Sturmian bounds for H₆⁵⁺ as a piece of the simple cubic lattice

Nuclei 1–6, each of charge 1, are fixed at (0,0,1), (0,1,0), (0,1,1), (1,1,1), (1,2,1) and (2,2,1), in units of 0.8. An electron in ℝ³, at distances r₁, …, r₆ from them, has H = −½Δ − 1/r₁ − … − 1/r₆ in atomic units. We enclose its ground energy E.

Bounds are rounded outwards (lower ones down, upper ones up), and the ratios Mv/v up for E's lower bound and down for its upper one. Gaps and percentages of −E come from the printed bounds.

The point group is C₁, and no two sites are equivalent. The table gives the distances Rᵢⱼ, the potential of the other charges Zⱼ, and ⟨H⟩ (rounded up) in each nucleus's own 1s orbital. Distances, overlaps and matrices are shown rounded, but used unrounded.
site | to 1 | to 2 | to 3 | to 4 | to 5 | to 6 | Σ Zⱼ/Rᵢⱼ | 1s energy
1 | 0 | 1.13 | 0.8 | 1.13 | 1.79 | 2.26 | 4.02 | −3.61
2 | 1.13 | 0 | 0.8 | 1.13 | 1.39 | 1.96 | 4.25 | −3.76
3 | 0.8 | 0.8 | 0 | 0.8 | 1.13 | 1.79 | 5.19 | −4.09
4 | 1.13 | 1.13 | 0.8 | 0 | 0.8 | 1.13 | 5.15 | −4.15
5 | 1.79 | 1.39 | 1.13 | 0.8 | 0 | 0.8 | 4.66 | −3.90
6 | 2.26 | 1.96 | 1.79 | 1.13 | 0.8 | 0 | 3.65 | −3.40
Site 4 gives E ≤ −4.15, and merging all 6 units of charge gives E ≥ −18.

In the inner product of −½Δ + k²/2, k/rᵢ = Σₙ Pᵢₙ/n, where Pᵢₙ projects on the n² Sturmians of shell n about site i (hydrogen orbitals, all with exponent k). So H ≥ −k²/2 exactly when K = Σ ZᵢPᵢₙ/n is at most k (Birman–Schwinger). Past shell N, replacing 1/n by 1/(N+1) raises K and gives a lower bound on E, while replacing it by 0 gives an upper bound. As Σₙ Pᵢₙ = 1, either leaves a finite matrix.

For N = 1, K ≤ 3 + ½Σ ZᵢPᵢ₁, and that sum's nonzero eigenvalues are those of Mᵢⱼ = S(Rᵢⱼ)Zⱼ, with the overlap S(R) = (1+kR)e^(−kR). For a positive v, the top one lies between the least and greatest (Mv)ᵢ/vᵢ (Collatz–Wielandt). At k = 3.8, S(0.8) = 0.193, S(1.13) = 0.072, S(1.39) = 0.032, S(1.79) = 0.0087, S(1.96) = 0.0049 and S(2.26) = 0.0018. Here are M and a v:
M | 1 | 2 | 3 | 4 | 5 | 6 | v | Mv/v
1 | 1 | 0.072 | 0.193 | 0.072 | 0.009 | 0.002 | 2 | 1.521
2 | 0.072 | 1 | 0.193 | 0.072 | 0.032 | 0.005 | 3 | 1.349
3 | 0.193 | 0.193 | 1 | 0.193 | 0.072 | 0.009 | 3 | 1.594
4 | 0.072 | 0.072 | 0.193 | 1 | 0.193 | 0.072 | 3 | 1.555
5 | 0.009 | 0.032 | 0.072 | 0.193 | 1 | 0.193 | 3 | 1.433
6 | 0.002 | 0.005 | 0.009 | 0.072 | 0.193 | 1 | 2 | 1.421
So K ≤ 3 + 1.594/2 ≤ 3.8, and E ≥ −7.22.
For the upper bound, K ≥ Σ ZᵢPᵢ₁. At k = 2.3, S(0.8) = 0.451, S(1.13) = 0.267, S(1.39) = 0.173, S(1.79) = 0.084, S(1.96) = 0.061 and S(2.26) = 0.034. Here are M and a v:
M | 1 | 2 | 3 | 4 | 5 | 6 | v | Mv/v
1 | 1 | 0.267 | 0.451 | 0.267 | 0.084 | 0.034 | 3 | 2.330
2 | 0.267 | 1 | 0.451 | 0.267 | 0.173 | 0.061 | 3 | 2.437
3 | 0.451 | 0.451 | 1 | 0.451 | 0.267 | 0.084 | 4 | 2.369
4 | 0.267 | 0.267 | 0.451 | 1 | 0.451 | 0.267 | 4 | 2.323
5 | 0.084 | 0.173 | 0.267 | 0.451 | 1 | 0.451 | 3 | 2.514
6 | 0.034 | 0.061 | 0.084 | 0.267 | 0.451 | 1 | 2 | 2.519
So K reaches 2.323 ≥ 2.3, and E ≤ −2.645.

More shells, with k tuned, give these bounds in interval arithmetic.
N | functions | tail 6/(N+1) | lower | upper | gap/(−E) | time
1 | 6 | 3 | −7.05 | −2.76 | 79% | 50 ms
2 | 30 | 2 | −5.68 | −4.29 | 26% | 40 ms
3 | 84 | 3/2 | −5.48 | −5.08 | 7.4% | 50 ms
4 | 180 | 6/5 | −5.44 | −5.31 | 2.4% | 90 ms
6 | 546 | 6/7 | −5.415 | −5.391 | 0.44% | 0.4 s
8 | 1224 | 2/3 | −5.4108 | −5.4014 | 0.17% | 2.1 s
9 | 1710 | 3/5 | −5.4100 | −5.4031 | 0.13% | 5.1 s
From N = 6 to 9 the gap falls like N^−3.1. The upper bound passes site 4's −4.15 by N = 2. An uncertified Ritz calculation in 294 Gaussians gives −5.4073.

A cut only misprices the weight beyond it. Here, uncertified, are the N = 9 trial state's weights ⟨Pᵢₙ⟩ in percent, the Gaussians' ⟨1/rᵢ⟩ = −∂E/∂Zᵢ, and the same derivative of the N = 2 lower bound.
site | n=1 | 2 | 3 | 4 | 5 | n>5 | ⟨1/rᵢ⟩ | at N=2
1 | 14.0 | 35.3 | 34.4 | 11.4 | 2.6 | 2.3 | 1.01 | 1.18
2 | 19.8 | 41.4 | 30.0 | 5.7 | 1.6 | 1.5 | 1.13 | 1.27
3 | 43.4 | 42.0 | 11.1 | 2.2 | 0.6 | 0.7 | 1.49 | 1.66
4 | 45.2 | 42.2 | 10.4 | 1.1 | 0.5 | 0.6 | 1.52 | 1.61
5 | 23.8 | 38.7 | 27.2 | 7.5 | 1.4 | 1.4 | 1.18 | 1.30
6 | 5.7 | 20.3 | 33.6 | 25.0 | 9.4 | 6.0 | 0.779 | 0.968
So ⟨−½Δ⟩ ≈ −5.407 + 1.01 + 1.13 + 1.49 + 1.52 + 1.18 + 0.779 ≈ 1.7. Cutting only some sites from 6 shells to 2 drops the lower bound from −5.415 to −5.526 for {6} (2.1% of −E), −5.459 for {1} (0.81%), −5.443 for {5} (0.52%), −5.440 for {2} (0.46%), −5.426 for {3} (0.20%) and −5.423 for {4} (0.15%).

Taking one nucleus away, with the others fixed, releases its repulsion less the rise in E:
removed | N | new E | repulsion lost | net energy released
1 | 8 | [−4.5135, −4.5062] | [4.0187, 4.0188] | [3.114, 3.130]
2 | 12 | [−4.4010, −4.3980] | [4.2497, 4.2498] | [3.237, 3.248]
3 | 8 | [−4.1360, −4.1275] | [5.1929, 5.1930] | [3.910, 3.926]
4 | 8 | [−4.0746, −4.0649] | [5.1516, 5.1517] | [3.806, 3.824]
5 | 8 | [−4.3885, −4.3795] | [4.6645, 4.6646] | [3.634, 3.650]
6 | 8 | [−4.6994, −4.6929] | [3.6451, 3.6452] | [2.928, 2.942]
Losing nucleus 3 provably releases most among these.